²⁸Si in the d5/2–s1/2–d3/2 shell model with a contact force

²⁸Si is modelled as six protons and six neutrons outside an inert ¹⁶O core, in the finite basis of the orbits 0d5/2, 1s1/2 and 0d3/2 at ε = 0, 0.9 and 5.1 MeV. They interact only through the contact force −C b³ δ(r₁ − r₂), for oscillator orbitals of length b, with C = 40 MeV for pairs of isospin 0 and 60 MeV for isospin 1. Bound the ground-state energy E, the lowest of 93,710 levels.

Bounds are rounded outwards (lower ones down, upper ones up). Gaps come from the printed numbers, and each set of other percentages is rounded to sum to 100%, counting any unlisted rest.

Diagonal elements of the interaction V, in MeV:
d5/2–d5/2, J = 0…5: −3.00, −1.09, −0.69, −0.61, −0.29, −0.95
d5/2–s1/2, J = 2, 3: −0.32, −0.79 (T = 0) and −0.71, 0 (T = 1)
d5/2–d3/2, J = 1…4: −2.40, −0.95, −0.50, −0.95 (T = 0) and 0, −0.34, 0, −1.14 (T = 1)
s1/2–s1/2, J = 0, 1: −2.44, −1.63
s1/2–d3/2, J = 1, 2: −0.79, −0.48 (T = 0) and 0, −0.48 (T = 1)
d3/2–d3/2, J = 0…3: −2.00, −0.80, −0.40, −0.80
Between J = 0 pairs in d5/2, s1/2, d3/2, V ≈ [−3.00, −1.03, −2.45; −1.03, −2.44, −0.84; −2.45, −0.84, −2.00].

Average over all determinants of protons (d5/2)⁶, neutrons (d5/2)⁶. Pair counts times means of the unrounded V, isospin 0 then 1, are 21·(−0.8572) + 45·(−0.6000) for d5/2–d5/2. With Σε = 0, this centroid gives E ≤ −45.00.

H is the sum over 66 pairs of V + (ε₁ + ε₂)/11, whose lowest eigenvalues, with their (J, T), are at least −5.259 (0, 1), −3.390 (1, 0), −1.929 (2, 1) and −1.693 (0, 1). So E ≥ 66·(−5.259) ≥ −347.10. By Yang's bound one pair state holds at most 12·14/(2·24) = 7/2 pairs, so filling the multiplets gives E ≥ (21/2)·(−5.259) + (21/2)·(−3.390) + 45·(−1.929) ≥ −177.62.

Minimizing ⟨H⟩ over two-body density matrices that obey necessary conditions gives a lower bound. Coupled to good angular momentum, the matrix has 63 entries. D, Q and G require ⟨O†O⟩ ≥ 0 for O = aa, a†a† and a†a, and T1 and T2 require ⟨O†O + OO†⟩ ≥ 0 for a†a†a† and a†a†a, in blocks labelled by the rank and isospin of O. Where a row's optimum clearly violates a block not yet imposed, one is named.
conditions | blocks, largest size | E ≥ | gap | violated eigenvalue | time
D | 10, 5 | −347.09 | 5126% | G(1, 0): −5.6 | 30 ms
DQ | 20, 5 | −345.14 | 5093% | G(1, 0): −5.0 | 50 ms
DG | 22, 8 | −55.98 | 90% | Q(3, 0): −0.19 | 70 ms
DQG | 32, 8 | −55.39 | 80% | T2(5/2, 1/2): −0.17 | 80 ms
+T1 | 45, 22 | −54.21 | 59% | T2(3/2, 1/2): −0.085 | 0.2 s
+T2 | 60, 66 | −52.00 | 21% | – | 1 s
From above, Hartree–Fock (0.1 s) gives −45.00 and diagonalization (93,710 states, 9.6 s) gives −50.78. So −52.00 ≤ E ≤ −50.78 MeV, with the lower bound from the +T2 row, whose own certificate isn't printed. Gaps to that upper bound are shares of 5.78 MeV, the trial state's gain below the centroid.

In the trial state, the DQG certificate's squares make up its gap of 4.61 MeV (G 78%, Q 12%, D 10%). Of its 12 G blocks, these matter most. Listed, from unrounded values, are the lowest eigenvalue at the DQ optimum, the MeV lost if the block is dropped, its squares' value in the trial state, and the main transitions in its leading square.
block | eigenvalue | loss | value | transitions
(1, 0) | −5.00 | 20 | 0.31 | 45% d3/2→d5/2, 28% d3/2→d3/2, 10% s1/2→s1/2
(0, 1) | 2.33 | 10 | 0.004 | 46% d5/2→d5/2, 38% d3/2→d3/2, 16% s1/2→s1/2
(1, 1) | −1.33 | 6.5 | 1.09 | 47% d3/2→d5/2, 24% d5/2→d5/2, 13% s1/2→s1/2
(3, 0) | −5.00 | 5.1 | 0.36 | 48% d3/2→d5/2, 29% d3/2→d3/2, 19% d5/2→d5/2
(2, 0) | −5.00 | 2.0 | 0.45 | 53% d3/2→s1/2, 20% s1/2→d5/2, 14% d5/2→s1/2
(2, 1) | −1.33 | 0.59 | 0.42 | 52% d3/2→d5/2, 20% d3/2→s1/2, 13% s1/2→d5/2
(4, 0) | −5.00 | 0.51 | 0.20 | 79% d3/2→d5/2, 21% d5/2→d3/2
(3, 1) | −1.33 | 0.30 | 0.69 | 34% d5/2→d5/2, 27% d3/2→d5/2, 18% s1/2→d5/2

The orbits' occupations (uncertified), and the number of pairs in the fullest J = 0 isotriplet, with I the total spin:
optimum | d5/2 | s1/2 | d3/2 | pairs | ⟨I²⟩
DQ | 6.00 | 2.00 | 4.00 | 66.00 | −690.0
DQG | 8.35 | 2.23 | 1.42 | 3.96 | 0.04
+T1 | 8.41 | 2.35 | 1.24 | 3.87 | 0.1
+T2 | 8.74 | 2.39 | 0.87 | 3.59 | 1.3
Hartree–Fock | 12.00 | 0 | 0 | 3.00 | 0
diagonalization | 8.80 | 2.39 | 0.81 | 3.60 | 0

With ⟨H⟩ ≤ −50.78 added, the last rung proves that the lowest state has, on average, 7.07 to 10.74 nucleons in d5/2, 0.54 to 3.85 in s1/2 and 0.22 to 1.89 in d3/2. So d5/2 holds at least 1.26 fewer than the 12 of simple filling.